Three-index conditions on a few orbitals: quartet TaH₂, (7e, 8o)

The model geometry, chosen for the quartet, is C2v, with these bond lengths in Å: each Ta–H 1.78. Angle: H1–Ta–H2 116°. H is the Coulomb Hamiltonian of 7 electrons in the 8 natural orbitals of a ⁴A₂ CASSCF/def2-SVP (core potential on Ta) solution, with 4 inner orbitals (2 a₁, 1 b₁, 1 b₂) kept full. This finite model is defined by its integrals in double precision, and its lower bounds say nothing about the continuum.

Orbitals (C2v labels; main atomic weights; outer means beyond the valence shells):
1 (a₁): σ(Ta–H); H 1s 69%, Ta 6s 19%
2 (b₂): σ(Ta–H); H 1s 69%, Ta 5d 29%
3 (a₁): Ta 5d
4 (a₁): on Ta; Ta 5d 57%, Ta 6s 40%
5 (a₂): Ta 5d
6 (a₁): σ*(Ta–H); Ta 6s 35%, H 1s 29%, non-valence 10%
7 (b₂): σ*(Ta–H); Ta 5d 49%, H 1s 28%, non-valence 23%
8 (b₁): outer

The determinant Φ with occupations |22111000⟩ and unpaired spins up lies at −57.4219 hartree. E is H's lowest quartet eigenvalue, in millihartree (mEh) from there, and −E will be called the correlation energy. On which orbitals must T1 and T2′ be imposed to mend the DQG lower bound?

Energy bounds are rounded outwards (lower ones down, upper ones up). The gaps and percentages that follow come from the printed numbers.

⟨H⟩ is linear in the one- and two-electron density matrices (the moments), so its minimum under conditions that every state obeys is a lower bound, here certified in interval arithmetic. The minimizing moments are called the optimum. With annihilators a, occupations n = a†a and their total N, ⟨B†B⟩ ≥ 0 for any linear combination B of monomials aa (D), a†a† (Q) or a†a (G). For aaa (T1) or a†aa (T2), the three-electron terms cancel in ⟨B†B + BB†⟩ ≥ 0. T2′ is ⟨B†B + CC†⟩ ≥ 0, where C is of type a†aa and B adds single annihilators to it. With S_z = S = 3/2, the sum rules are ⟨X(N↑ − 5)⟩ = ⟨X(N↓ − 2)⟩ = ⟨XS₊⟩ = 0 for X = 1 or a†a.

Full CI (344 ⁴A₂ functions) gives a state Ψ with the leading weights |22111000⟩ 0.966, |11111110⟩ 0.012, |20111020⟩ 0.0044, |20111200⟩ 0.0037, |02111200⟩ 0.0032, |12111100⟩ 0.0019 and occupations 1.972, 1.966, 1.000, 0.999, 0.999, 0.031, 0.029, 0.003. Ψ proves E ≤ −37.7697 and is numerically exact, so a lower bound's gap to that is its own slack. DQG gives E ≥ −39.642 in 0.9 s, a gap of 1.8723 mEh, or 5.0% of the correlation energy.

Restricted to k orbitals, T1 and T2′ are matrices with one row for each operator, or C(2k,3) + 2k C(2k,2) + 2k rows. The DQG optimum, with (uncertified) occupations 1.971, 1.963, 1.000, 0.999, 0.999, 0.032, 0.030, 0.005, violates them by over 10⁻⁵ on 2 of the 28 pairs, 30 of the 56 triples and 67 of the 70 quadruples of orbitals. An eigenvalue is the least value of a condition's mean square over B with coefficients of norm 1. Each line below adds the conditions on one of the most violated sets to DQG, or on all sets of a size at once, as separate matrices.
orbitals | rows | lowest eigenvalue | E ≥ | DQG gap closed
{5,8} | 32 | −0.00039 | −39.623 | 1.0%
{1,3} | 32 | −0.00006 | −39.642 | 0%
{2,6,7} | 116 | −0.00063 | −39.639 | 0.2%
{1,6,7} | 116 | −0.00054 | −39.639 | 0.2%
{1,5,8} | 116 | −0.00039 | −39.623 | 1.0%
{1,2,6,7} | 288 | −0.0019 | −39.557 | 4.5%
{1,2,4,7} | 288 | −0.00095 | −39.618 | 1.3%
{1,4,6,7} | 288 | −0.00094 | −39.626 | 0.9%
{2,4,6,7} | 288 | −0.00090 | −39.632 | 0.5%
all pairs | 896 | – | −39.622 | 1.1%
all triples | 6496 | – | −39.597 | 2.4%

Now grow the best of those quadruples, 1, 2 [σ(Ta–H)] and 6, 7 [σ*(Ta–H)], by adding each time the orbital that exposes the lowest eigenvalue. The DQG optimum violates T1 on the set. Take B₁ = a₆↓a₆↑a₂↑ and B₂ = a₇↓a₇↑a₂↑ (braces are anticommutators).
rounded mean of | Ψ | DQG
{B₁†, B₁} = n₂↑n₆↑n₆↓ + (1−n₂↑)(1−n₆↑)(1−n₆↓) = 1 − n₂↑ − n₆↑ − n₆↓ + n₂↑n₆↑ + n₂↑n₆↓ + n₆↑n₆↓ | 0.0092 | 0.0106
{B₂†, B₂} = n₂↑n₇↑n₇↓ + (1−n₂↑)(1−n₇↑)(1−n₇↓) | 0.0069 | 0.0031
{B₁†, B₂} = [n₂↑ + (1−n₂↑)]a†₆↑a†₆↓a₇↓a₇↑ = a†₆↑a†₆↓a₇↓a₇↑ | 0.0067 | 0.0063
In the last column the cross term's size exceeds the Cauchy–Schwarz limit √(0.0106×0.0031) = 0.0057. For B = B₁ − 2B₂, ⟨B†B + BB†⟩ = 0.0106 + 4×0.0031 − 4×0.0063 = −0.0022, against 0.0100 in Ψ.
The DQG optimum violates T2′ on the set. Take B₁ = a†₂↓a₇↓a₇↑, B₂ = a†₁↓a₆↓a₂↑ and B₃ = a†₂↓a₇↓a₂↑, with {B₁†, B₂} = 0.
rounded mean of | Ψ | DQG
{B₁†, B₁} = (1−n₂↓)n₇↑n₇↓ + n₂↓(1−n₇↑)(1−n₇↓) = n₂↓ − n₂↓n₇↑ − n₂↓n₇↓ + n₇↑n₇↓ | 0.97769 | 0.98009
{B₂†, B₂} = (1−n₁↓)n₂↑n₆↓ + n₁↓(1−n₂↑)(1−n₆↓) | 0.01027 | 0.01158
{B₃†, B₃} = n₂↑(1−n₂↓)n₇↓ + (1−n₂↑)n₂↓(1−n₇↓) | 0.00853 | 0.00659
{B₁†, B₃} = [(1−n₂↓)n₇↓ − n₂↓(1−n₇↓)]a†₇↑a₂↑ = −(n₂↓ − n₇↓)a†₇↑a₂↑ | 0.02078 | 0.02390
{B₂†, B₃} = −[n₂↑ + (1−n₂↑)]a†₂↓a†₆↓a₇↓a₁↓ = −a†₂↓a†₆↓a₇↓a₁↓ | 0.00789 | 0.00858
For B = B₁ + 20B₂ − 28B₃, the last column gives ⟨B†B + BB†⟩ = 0.98009 + 400×0.01158 + 784×0.00659 − 56×0.02390 − 1120×0.00858 = −0.16935, against 1.77273 in Ψ. With 288 rows on {1,2,6,7} (1.1 s), E ≥ −39.557: 4.5% of the DQG gap is closed.

Adding orbital 3, 4, 5 or 8 would expose an eigenvalue of −0.00047, −0.00073, −0.00065 or −0.00049, so 4 [on Ta] is next. The previous optimum violates T1 on the enlarged set. Take B₁ = a₆↑a₄↓a₂↑, B₂ = a₇↑a₄↓a₁↑, B₃ = a₇↑a₆↓a₄↑ and B₄ = a₇↑a₄↓a₄↑, with {B₁†, B₃} = 0.
rounded mean of | Ψ | optimum
{B₁†, B₁} = n₂↑n₄↓n₆↑ + (1−n₂↑)(1−n₄↓)(1−n₆↑) = 1 − n₂↑ − n₄↓ − n₆↑ + n₂↑n₄↓ + n₂↑n₆↑ + n₄↓n₆↑ | 0.008781 | 0.008651
{B₂†, B₂} = n₁↑n₄↓n₇↑ + (1−n₁↑)(1−n₄↓)(1−n₇↑) | 0.007767 | 0.007838
{B₃†, B₃} = n₄↑n₆↓n₇↑ + (1−n₄↑)(1−n₆↓)(1−n₇↑) | 0.006847 | 0.007022
{B₄†, B₄} = n₄↑n₄↓n₇↑ + (1−n₄↑)(1−n₄↓)(1−n₇↑) | 0.001385 | 0.001476
{B₁†, B₂} = [n₄↓ + (1−n₄↓)]a†₂↑a†₆↑a₇↑a₁↑ = a†₂↑a†₆↑a₇↑a₁↑ | −0.007542 | −0.007612
{B₁†, B₄} = [n₄↓ + (1−n₄↓)]a†₂↑a†₆↑a₇↑a₄↑ = a†₂↑a†₆↑a₇↑a₄↑ | 0.002568 | 0.002624
{B₂†, B₃} = [n₇↑ + (1−n₇↑)]a†₁↑a†₄↓a₆↓a₄↑ = a†₁↑a†₄↓a₆↓a₄↑ | 0.000846 | 0.001135
{B₂†, B₄} = [n₄↓n₇↑ − (1−n₄↓)(1−n₇↑)]a†₁↑a₄↑ = −(1 − n₄↓ − n₇↑)a†₁↑a₄↑ | −0.002388 | −0.002251
{B₃†, B₄} = [n₄↑n₇↑ − (1−n₄↑)(1−n₇↑)]a†₆↓a₄↓ = −(1 − n₄↑ − n₇↑)a†₆↓a₄↓ | −0.001768 | −0.002115
For B = 3B₁ + 2B₂ − 2B₃ − 5B₄, the last column gives ⟨B†B + BB†⟩ = 9×0.008651 + 4×0.007838 + 4×0.007022 + 25×0.001476 − 12×0.007612 − 30×0.002624 − 8×0.001135 + 20×0.002251 − 20×0.002115 = −0.002225, against 0.010198 in Ψ. With 580 rows on {1,2,4,6,7} (1.5 s), E ≥ −39.433: 11% of the DQG gap is closed.

Adding orbital 3, 5 or 8 would expose an eigenvalue of −0.00074, −0.0012 or −0.00079, so 5 [Ta 5d] is next. The previous optimum violates T1 on the enlarged set. Take B₁ = a₇↑a₆↑a₁↓ and B₂ = a₇↑a₅↓a₅↑.
rounded mean of | Ψ | optimum
{B₁†, B₁} = n₁↓n₆↑n₇↑ + (1−n₁↓)(1−n₆↑)(1−n₇↑) = 1 − n₁↓ − n₆↑ − n₇↑ + n₁↓n₆↑ + n₁↓n₇↑ + n₆↑n₇↑ | 0.00151 | 0.00146
{B₂†, B₂} = n₅↑n₅↓n₇↑ + (1−n₅↑)(1−n₅↓)(1−n₇↑) | 0.00077 | −0.00001
{B₁†, B₂} = [n₇↑ + (1−n₇↑)]a†₁↓a†₆↑a₅↓a₅↑ = a†₁↓a†₆↑a₅↓a₅↑ | 0.00023 | 0.00052
The last column's −0.00001 for B₂ is already impossible, and the cross term makes it worse. For B = B₁ − 2B₂, ⟨B†B + BB†⟩ = 0.00146 − 4×0.00001 − 4×0.00052 = −0.00066, against 0.00367 in Ψ.
The previous optimum violates T2′ on the enlarged set. Take B₁ = a†₅↓a₇↓a₁↑ and B₂ = a†₅↑a₂↑a₁↑.
rounded mean of | Ψ | optimum
{B₁†, B₁} = n₁↑(1−n₅↓)n₇↓ + (1−n₁↑)n₅↓(1−n₇↓) = n₅↓ − n₁↑n₅↓ + n₁↑n₇↓ − n₅↓n₇↓ | 0.0087 | 0.0098
{B₂†, B₂} = n₁↑n₂↑(1−n₅↑) + (1−n₁↑)(1−n₂↑)n₅↑ | 0.0015 | 0.0003
{B₁†, B₂} = [n₁↑ + (1−n₁↑)]a†₅↑a†₇↓a₅↓a₂↑ = a†₅↑a†₇↓a₅↓a₂↑ | 0.0026 | 0.0035
In the last column the cross term's size exceeds the Cauchy–Schwarz limit √(0.0098×0.0003) = 0.0017. For B = B₁ − 2B₂, ⟨B†B + BB†⟩ = 0.0098 + 4×0.0003 − 4×0.0035 = −0.0030, against 0.0043 in Ψ. With 1,024 rows on {1,2,4,5,6,7} (2.0 s), E ≥ −39.275: 20% of the DQG gap is closed.

Adding orbital 3 or 8 would expose an eigenvalue of −0.00095 or −0.0018, so 8 [outer] is next. The previous optimum violates T1 on the enlarged set. Take B₁ = a₅↑a₂↑a₁↓ and B₂ = a₈↑a₅↓a₅↑.
rounded mean of | Ψ | optimum
{B₁†, B₁} = n₁↓n₂↑n₅↑ + (1−n₁↓)(1−n₂↑)(1−n₅↑) = 1 − n₁↓ − n₂↑ − n₅↑ + n₁↓n₂↑ + n₁↓n₅↑ + n₂↑n₅↑ | 0.9747 | 0.9751
{B₂†, B₂} = n₅↑n₅↓n₈↑ + (1−n₅↑)(1−n₅↓)(1−n₈↑) | 0.0003 | 0.0000
{B₁†, B₂} = [n₅↑ + (1−n₅↑)]a†₁↓a†₂↑a₈↑a₅↓ = a†₁↓a†₂↑a₈↑a₅↓ | 0.0118 | 0.0182
In the last column B₂ has a mean square of about zero, which by Cauchy–Schwarz leaves no room for such a cross term. For B = B₁ − 33B₂, ⟨B†B + BB†⟩ = 0.9751 + 1089×0.0000 − 66×0.0182 = −0.2261, against 0.5226 in Ψ.
The previous optimum violates T2′ on the enlarged set. For B = a†₈↓a₈↑a₅↑, {B†, B} = n₅↑n₈↑(1−n₈↓) + (1−n₅↑)(1−n₈↑)n₈↓ = n₈↓ + n₅↑n₈↑ − n₅↑n₈↓ − n₈↑n₈↓ has the mean 0.0003 in Ψ, but −0.0004 in that optimum. With 1,652 rows on {1,2,4,5,6,7,8} (3.8 s), E ≥ −38.177: 78% of the DQG gap is closed.

Orbital 3 [Ta 5d] comes last. With 2,496 rows on {1,2,3,4,5,6,7,8} (9.3 s), E ≥ −37.7866: 99.1% of the DQG gap is closed, and 0.0169 mEh (0.045% of the correlation energy) is left.

So 7 of the 8 orbitals, with 66% of the rows, bring 79% of what all 8 gain.